Testing nine moments of four fermion modes

The c are fermion operators, and n = c†c. Does any state have these means?
  (a) ⟨n₁⟩ = 0.25, ⟨n₃⟩ = 0.85, ⟨n₁n₂⟩ = 0.05, ⟨n₁n₃⟩ = 0.15, ⟨n₃n₄⟩ = 0.3, ⟨c†₁c₃⟩ = 0.1, ⟨n₁c†₃c₄⟩ = 0.35, ⟨n₃c†₁c₄⟩ = −0.2, ⟨c†₁c†₄c₃c₂⟩ = 0.2
  (b) ⟨n₁⟩ = 0.96, ⟨n₃⟩ = 0.2, ⟨n₁n₂⟩ = 0.64, ⟨n₁n₃⟩ = 0.16, ⟨n₃n₄⟩ = 0, ⟨c†₁c₃⟩ = 0.16, ⟨n₁c†₃c₄⟩ = −0.16, ⟨n₃c†₁c₄⟩ = 0, ⟨c†₁c†₄c₃c₂⟩ = −0.08
  (c) ⟨n₁⟩ = 0.65, ⟨n₃⟩ = 0.85, ⟨n₁n₂⟩ = 0.05, ⟨n₁n₃⟩ = 0.45, ⟨n₃n₄⟩ = 0.6, ⟨c†₁c₃⟩ = 0.3, ⟨n₁c†₃c₄⟩ = 0.05, ⟨n₃c†₁c₄⟩ = 0.3, ⟨c†₁c†₄c₃c₂⟩ = 0
  (d) ⟨n₁⟩ = 0.56, ⟨n₃⟩ = 0.76, ⟨n₁n₂⟩ = 0.04, ⟨n₁n₃⟩ = 0.36, ⟨n₃n₄⟩ = 0.36, ⟨c†₁c₃⟩ = 0.2, ⟨n₁c†₃c₄⟩ = 0.24, ⟨n₃c†₁c₄⟩ = −0.36, ⟨c†₁c†₄c₃c₂⟩ = −0.28

(a) For A = x₁·n₁ + x₂·c†₁c₃ + x₃·c†₂c₁ + x₄·c†₄c₃ with real x, every state has ⟨A†A⟩ = xᵀMx ≥ 0 (the G condition). Here Mᵢⱼ is the real part of ⟨Oᵢ†Oⱼ⟩, for the operators O in A. The given means are real, so the adjoint of each operator has the same mean:
  M₁₁ = ⟨n₁⟩; M₁₂ = ⟨c†₁c₃⟩; M₁₃ = 0; M₁₄ = ⟨n₁c†₃c₄⟩
  M₂₂ = ⟨n₃⟩ − ⟨n₁n₃⟩; M₂₃ = 0; M₂₄ = −⟨n₃c†₁c₄⟩
  M₃₃ = ⟨n₁⟩ − ⟨n₁n₂⟩; M₃₄ = ⟨c†₁c†₄c₃c₂⟩
  M₄₄ = ⟨n₃⟩ − ⟨n₃n₄⟩
With the given numbers, M = [[0.25, 0.1, 0, 0.35], [0.1, 0.7, 0, 0.2], [0, 0, 0.2, 0.2], [0.35, 0.2, 0.2, 0.55]]. No principal 2 × 2 minor is negative. Completing squares,
  20xᵀMx = 4(x₃ + x₄)² + (1/5)(5x₁ + 2x₂ + 7x₄)² + (6/55)(11x₂ + x₄)² − (32/11)x₄².

The squared forms are independent, so a negative coefficient makes xᵀMx negative for some x, and no state has these means. For example, A = n₁ + c†₂c₁ − c†₄c₃ demands 2⟨n₁⟩ + ⟨n₃⟩ − ⟨n₁n₂⟩ − ⟨n₃n₄⟩ − 2⟨n₁c†₃c₄⟩ − 2⟨c†₁c†₄c₃c₂⟩ ≥ 0, but 2·0.25 + 0.85 − 0.05 − 0.3 − 2·0.35 − 2·0.2 = −0.1.

(b) With the given numbers, M = [[0.96, 0.16, 0, −0.16], [0.16, 0.04, 0, 0], [0, 0, 0.32, −0.08], [−0.16, 0, −0.08, 0.2]]. Completing squares,
  25xᵀMx = (4x₁ + x₂)² + 2(2x₁ − x₄)² + (1/3)(−2x₃ + 3x₄)² + (20/3)x₃².

No square has a negative coefficient, which proves nothing by itself. But the means are those of 4|1100⟩ − 2|1010⟩ + 2|1001⟩ − |0110⟩ (created in the order of the modes), of squared norm 25.

(c) With the given numbers, M = [[0.65, 0.3, 0, 0.05], [0.3, 0.4, 0, −0.3], [0, 0, 0.6, 0], [0.05, −0.3, 0, 0.25]]. Completing squares,
  20xᵀMx = 12x₃² + (1/2)(3x₁ + 4x₂ − 3x₄)² + (1/2)(11x₁ + x₄)² − 52x₁².

No state has these means: A = n₁ − 2c†₁c₃ − 2c†₄c₃ demands ⟨n₁⟩ + 8⟨n₃⟩ − 4⟨c†₁c₃⟩ − 4⟨n₁n₃⟩ − 4⟨n₃n₄⟩ − 4⟨n₁c†₃c₄⟩ − 8⟨n₃c†₁c₄⟩ ≥ 0, but 0.65 + 8·0.85 − 4·0.3 − 4·0.45 − 4·0.6 − 4·0.05 − 8·0.3 = −0.55.

(d) With the given numbers, M = [[0.56, 0.2, 0, 0.24], [0.2, 0.4, 0, 0.36], [0, 0, 0.52, −0.28], [0.24, 0.36, −0.28, 0.4]]. Completing squares,
  25xᵀMx = (1/13)(13x₃ − 7x₄)² + (1/10)(5x₁ + 10x₂ + 9x₄)² + (1/46)(23x₁ + 3x₄)² − (3087/1495)x₄².

No state has these means: A = c†₁c₃ − c†₂c₁ − 2c†₄c₃ demands ⟨n₁⟩ + 5⟨n₃⟩ − ⟨n₁n₂⟩ − ⟨n₁n₃⟩ − 4⟨n₃n₄⟩ + 4⟨n₃c†₁c₄⟩ + 4⟨c†₁c†₄c₃c₂⟩ ≥ 0, but 0.56 + 5·0.76 − 0.04 − 0.36 − 4·0.36 + 4·(−0.36) + 4·(−0.28) = −0.04.